Where the heavier nuclei go in HeH₅⁶⁺ as a piece of the body-centred cubic lattice

Sites 1–6 are fixed at (0,1,0), (1,0,1), (2,1,0), (2,1,2), (3,2,1) and (4,1,2), in units of 1.4/√3. Arrangement I has He on 1; II has He on 2; III has He on 3. The other sites hold protons. An electron in ℝ³ has H = −½Δ − Σ Zᵢ/rᵢ in atomic units, Zᵢ being the 6 charges and rᵢ its distances to them. How do I, II and III rank by the ground energy E, and by E + U with the nuclear repulsion U?

Bounds are rounded outwards (lower ones down, upper ones up). Differences and the percentage come from the printed bounds.

First, each one's point group, its repulsion, and the upper bound from an atomic orbital exp(−Zᵢrᵢ) on the best site:
I (C₁): U = 7/1.4 + 4/√(7.84/3) + 4/√(15.68/3) + 3/√(21.56/3) + 2/√(39.2/3) is in [10.89634, 10.89635]. Site 1 feels the potential 1/1.4 + 1/1.62 + 1/2.29 + 1/2.68 + 1/3.61 ≈ 2.42, and gives E ≤ −4.40.
II (C₁): U = 9/1.4 + 3/√(7.84/3) + 4/√(15.68/3) + 3/√(21.56/3) + 1/√(39.2/3) is in [11.42968, 11.42969]. Site 2 feels the potential 3/1.4 + 1/2.29 + 1/2.68 ≈ 2.95, and gives E ≤ −4.92.
III (C₁): U = 8/1.4 + 5/√(7.84/3) + 4/√(15.68/3) + 2/√(21.56/3) + 1/√(39.2/3) is in [11.57955, 11.57956]. Site 3 feels the potential 2/1.4 + 2/1.62 + 1/2.29 ≈ 3.10, and gives E ≤ −5.07.

By Lieb's monotonicity theorem, E can't fall if none of the 15 distances shrinks. No matching of equal nuclei does that for any two of I, II and III.

Write E = −k²/2. Relative to −½Δ + k²/2, each k/rᵢ has the eigenvalue 1/n on the nth shell of Sturmians (hydrogen orbitals with exponent k) about its site. Raising these to 1/(N+1) past shell N can only strengthen the attraction, and dropping them only weaken it, so finite matrices enclose E (Birman–Schwinger). The table has these enclosures, and how many of the 3 pairs they order.
N | I | II | III | by E | by E+U | time
2 | [−6.76, −3.16] | [−6.81, −3.43] | [−6.80, −3.49] | 0 | 0 | 50 ms
4 | [−5.05, −4.34] | [−5.37, −4.72] | [−5.44, −4.88] | 0 | 0 | 0.1 s
6 | [−4.81, −4.60] | [−5.20, −5.01] | [−5.30, −5.15] | 2 | 0 | 0.3 s
8 | [−4.755, −4.669] | [−5.156, −5.078] | [−5.269, −5.204] | 3 | 2 | 2.3 s

N = 8 leaves open II/III in E + U. The ground state is invariant under its point group, and the same shells give a floor ρ under the second invariant level. So an invariant Gaussian trial function with variance σ² has Temple's E ≥ ⟨H⟩ − σ²/(ρ − ⟨H⟩).
II: 678 functions (17 s) give E ≤ ⟨H⟩ ≤ −5.126378 and σ² ≤ 0.000159; with ρ = −4.04, E(II) ≥ −5.126378 − 0.000159/1.086378 ≥ −5.12653.
III: 678 functions (17 s) give E ≤ ⟨H⟩ ≤ −5.243324 and σ² ≤ 0.000167; with ρ = −3.91, E(III) ≥ −5.243324 − 0.000167/1.333324 ≥ −5.24345.

With the best bounds above, the differences in E are II − III in [0.11679, 0.11708] and I − II in [0.371, 0.458]. So III < II < I. The widest enclosure is 18% of the least difference between III and I, 0.488324. The differences in E + U are II − I in [0.075, 0.162] and III − II in [0.03278, 0.03309]. So I < II < III.